Levels of the one-dimensional well (1 + 2 tanh(x)) sech⁴(x), from integrals of the potential

On the whole line, H = −d²/dx² − g v(x), with v = (1 + 2 tanh(x)) sech⁴(x). Write its levels as −κ², with κ₁ > κ₂ > …. Bound κ₁ for g = 0.8, 2.5, 5.6, 10, 20 and 50, using only integrals of v and its derivatives. Relative errors are in brackets.

Bounds are rounded outwards (lower ones down, upper ones up). Percentages come from the printed numbers.

The Faddeev–Zakharov trace identities say that Σκ = I₁ + m₀, Σκ³ = I₃ − 3m₂, Σκ⁵ = I₅ + 5m₄ and Σκ⁷ = I₇ − 7m₆. The I are the Korteweg–de Vries integrals below, and mₙ = −∫₀^∞ kⁿ ln|t(k)| dk/π, where t is the transmission amplitude. Since |t| ≤ 1, the mₙ are moments of a positive measure, and dropping them gives bounds that alternate in direction.

Here v′ = 2(1 − 2 tanh(x) − 5 tanh²(x)) sech⁴(x) and v″ = 4(−1 − 7 tanh(x) + 5 tanh²(x) + 15 tanh³(x)) sech⁴(x). Over the whole line, and enclosed in interval arithmetic,
∫v = 4/3 ≈ 1.333333
∫v² = 416/315 ≈ 1.3206349
∫v³ = 12800/9009 ≈ 1.420801
∫v⁴ = 3387392/2078505 ≈ 1.629725
∫v′² = 1536/385 ≈ 3.989610
∫vv′² = 8192/3003 ≈ 2.7279387
∫v″² = 24576/715 ≈ 34.372028

I₁ = (1/4)∫gv ≈ 0.3333333g
I₃ = (3/16)∫g²v² ≈ 0.2476190g²
I₅ = (5/32)∫(g³v³ − g²v′²/2) ≈ 0.2220002g³ − 0.3116883g²
I₇ = (35/256)∫(g⁴v⁴ − 2g³vv′² + g²v″²/5) ≈ 0.2228140g⁴ − 0.7459207g³ + 0.9398601g²

For g ≤ 5.6 there is exactly one level: I₁ > 0 requires one, a wall at x = 0.45 removes at most one, and a validated node count finds none on either side of it. So κ₁ lies above I₁ and I₅^(1/5) (if I₅ > 0), and below I₃^(1/3) and I₇^(1/7). Cauchy–Schwarz does better: m₂² ≤ m₀m₄ raises the lower bound, and m₄² ≤ m₂m₆ lowers the upper one. Errors are measured from the middle of the node count's interval.
- g = 0.8: the four integrals are about 0.266667, 0.158476, −0.0858164 and 0.310864. So κ₁ is above 0.266 (41%), and below 0.542 (20%) and 0.847 (88%). Cauchy–Schwarz leaves 0.348 (23%) to 0.496 (10%), and node counting gives 0.4501 < κ₁ < 0.4502.
- g = 2.5: the four integrals are about 0.833333, 1.54762, 1.52070 and 2.92279. So κ₁ is above 0.83 (26%) and 1.087 (2.9%), and below 1.157 (3.4%) and 1.166 (4.2%). Cauchy–Schwarz leaves 1.100 (1.7%) to 1.1267 (0.66%), and node counting gives 1.11928 < κ₁ < 1.11929.
- g = 5.6: the four integrals are about 1.86667, 7.76533, 29.2122 and 117.605. So κ₁ is above 1.86 (5.6%) and 1.9638 (0.31%), and below 1.981 (0.56%) and 1.9760 (0.31%). Cauchy–Schwarz leaves 1.9659 (0.20%) to 1.97087 (0.050%), and node counting gives 1.969893 < κ₁ < 1.969894.

With any number of levels, κ₁³ ≤ I₃, κ₁⁷ ≤ I₇ and κ₁² ≥ I₅/I₃. If κ₁³ has to exceed I₃/2, then κ₁⁵ + (I₃ − κ₁³)^(5/3) ≥ I₅ is stronger.
- g = 10: the four integrals are about 3.33333, 24.7619, 190.831 and 1576.21. So κ₁ is below 2.915 (1.9%) and 2.8629 (0.074%), and above 2.776 (3.0%) and 2.8521 (0.30%). As I₁ exceeds the best upper bound, there are at least two levels. Node counting gives 2.86079 < κ₁ < 2.86080, and numerically κ ≈ 2.861 and 0.9398, whose cubes make up 98% of I₃.
- g = 20: the four integrals are about 6.66667, 99.0476, 1651.33 and 30058.8. So κ₁ is below 4.63 (6.5%) and 4.363 (0.34%), and above 4.08 (6.2%) and 4.336 (0.28%). As I₁ exceeds the best upper bound, there are at least two levels. Node counting gives 4.3482 < κ₁ < 4.3483, and numerically κ ≈ 4.348, 2.517 and 0.1951, whose cubes make up 99% of I₃.
- g = 50: the four integrals are about 16.6667, 619.048, 26970.8 and 1301700. So κ₁ is below 8.53 (16%) and 7.48 (2.1%), and above 6.60 (9.9%). As I₁ exceeds twice the best upper bound, there are at least three levels. Node counting gives 7.323 < κ₁ < 7.324, and numerically κ ≈ 7.324, 5.554, 3.639 and 1.393, whose cubes make up 99% of I₃.